Stability against breakup of charges (+1, −3, −2, +4) of masses (10, 3, 2, 1)

Four point charges move in continuous three-dimensional space, with H = Σ pᵢ²/2mᵢ + Σᵢ<ⱼ qᵢqⱼ/rᵢⱼ and ħ = 1. Particles 1 to 4 have charges +1, −3, −2, +4 and masses 10, 3, 2, 1. E is the bottom of the spectrum, at zero total momentum. Labels such as 12 name groups of particles. Is there a bound state, and by how much?

All bounds are rounded outwards (lower ones down, upper ones up). Percentages come from the printed numbers and, except the first trial function's, are rounded down.

By the HVZ theorem the continuum starts at the lowest breakup into two fragments. A trial energy proves binding only against lower bounds on those. A fragment with no attraction counts as 0, and a pair with attraction −g/r and ν = 1/mᵢ + 1/mⱼ has −g²/(2ν). Triples are bounded below by a verified local energy (Barta) or by their pairs. Upper bounds come from Gaussians or from their own breakups. Rounded outwards:
12: g = 3, ν = 13/30, energy [−10.385, −10.384]
13: g = 2, ν = 0.6, energy [−3.334, −3.333]
24: g = 12, ν = 4/3, energy −54
34: g = 8, ν = 1.5, energy [−21.334, −21.333]
123: [−10.402, −10.384], not shown to be below its pair 12
124: [−54.120, −54.000], not shown to be below its pair 24
134: [−21.358, −21.333], not shown to be below its pair 34
234: [−57.324, −57.173], at least 5.8% below its pair 24

The breakups are:
fragments | their charges | energy
13 + 24 | −1, +1 | [−57.334, −57.333]
234 + 1 | −1, +1 | [−57.324, −57.173]
124 + 3 | +2, −2 | [−54.120, −54.000]
12 + 34 | −2, +2 | [−31.719, −31.717]
134 + 2 | +3, −3 | [−21.358, −21.333]
123 + 4 | −4, +4 | [−10.402, −10.384]
14 + 23 | +5, −5 | 0
The lowest is 13 + 24. If the lowest breakup has oppositely charged fragments, their 1/r tail binds them. Here every breakup is of that type. So the system is bound whatever a trial function gives.

A first trial function is exp(−Σ aᵢⱼrᵢⱼ²), with a₁₂ = 0.63, a₁₃ = 3.2, a₂₄ = 23, a₃₄ = 0.34 and the rest zero. Its kinetic energy is (3/2)Σaν ≈ (3/2)(0.63 × 13/30 + 3.2 × 0.6 + 23 × 4/3 + 0.34 × 1.5) ≈ 50.1. Each ⟨1/r⟩ is √(8/(πΩ)), where Ω is the pair's resistance in a network of conductances aᵢⱼ: Ω₁₂ = 1.071, Ω₁₃ = 0.2925, Ω₁₄ = 1.086, Ω₂₃ = 1.161, Ω₂₄ = 0.04309, Ω₃₄ = 1.170. The potential energy is −3 × 1.542 − 2 × 2.951 + 4 × 1.531 + 6 × 1.481 − 12 × 7.687 − 8 × 1.475 ≈ −99.6. The total, about −49.5, is 14% short of −57.334.

Sums of such Gaussians, with every aᵢⱼ locally optimized as a random search adds terms, under a growing cap on their widths, give in ball arithmetic the upper bounds U. Margins are relative, and rounded down.
Gaussians | U | margin below −57.334 | seconds
1 | −49.5 | −13.7% | 0.02
3 | −57.3 | −0.0594% | 0.06
8 | −58.5 | 2.03% | 0.2
20 | −59.136 | 3.14% | 0.6
60 | −59.321 | 3.46% | 1.7
200 | −59.340 | 3.49% | 10

U first passes −57.334 with eight Gaussians. The system is bound, by at least 2.00. A separate splitting of H into triples gives E ≥ −61.29, so the binding energy is at most 3.96.

In the last trial state (⟨1/r⟩ is rounded so as to raise the energy, and ⟨r⟩ is uncertified):
pairs | qᵢqⱼ | ⟨1/r⟩ | ⟨r⟩ | ⟨r⟩ of the pair alone
12 | −3 | 2.6977 | 0.541 | 0.217
13 | −2 | 3.3247 | 0.442 | 0.450
14 | +4 | 2.4114 | 0.558 | –
23 | +6 | 2.7406 | 0.502 | –
24 | −12 | 8.7703 | 0.173 | 0.167
34 | −8 | 3.0977 | 0.497 | 0.281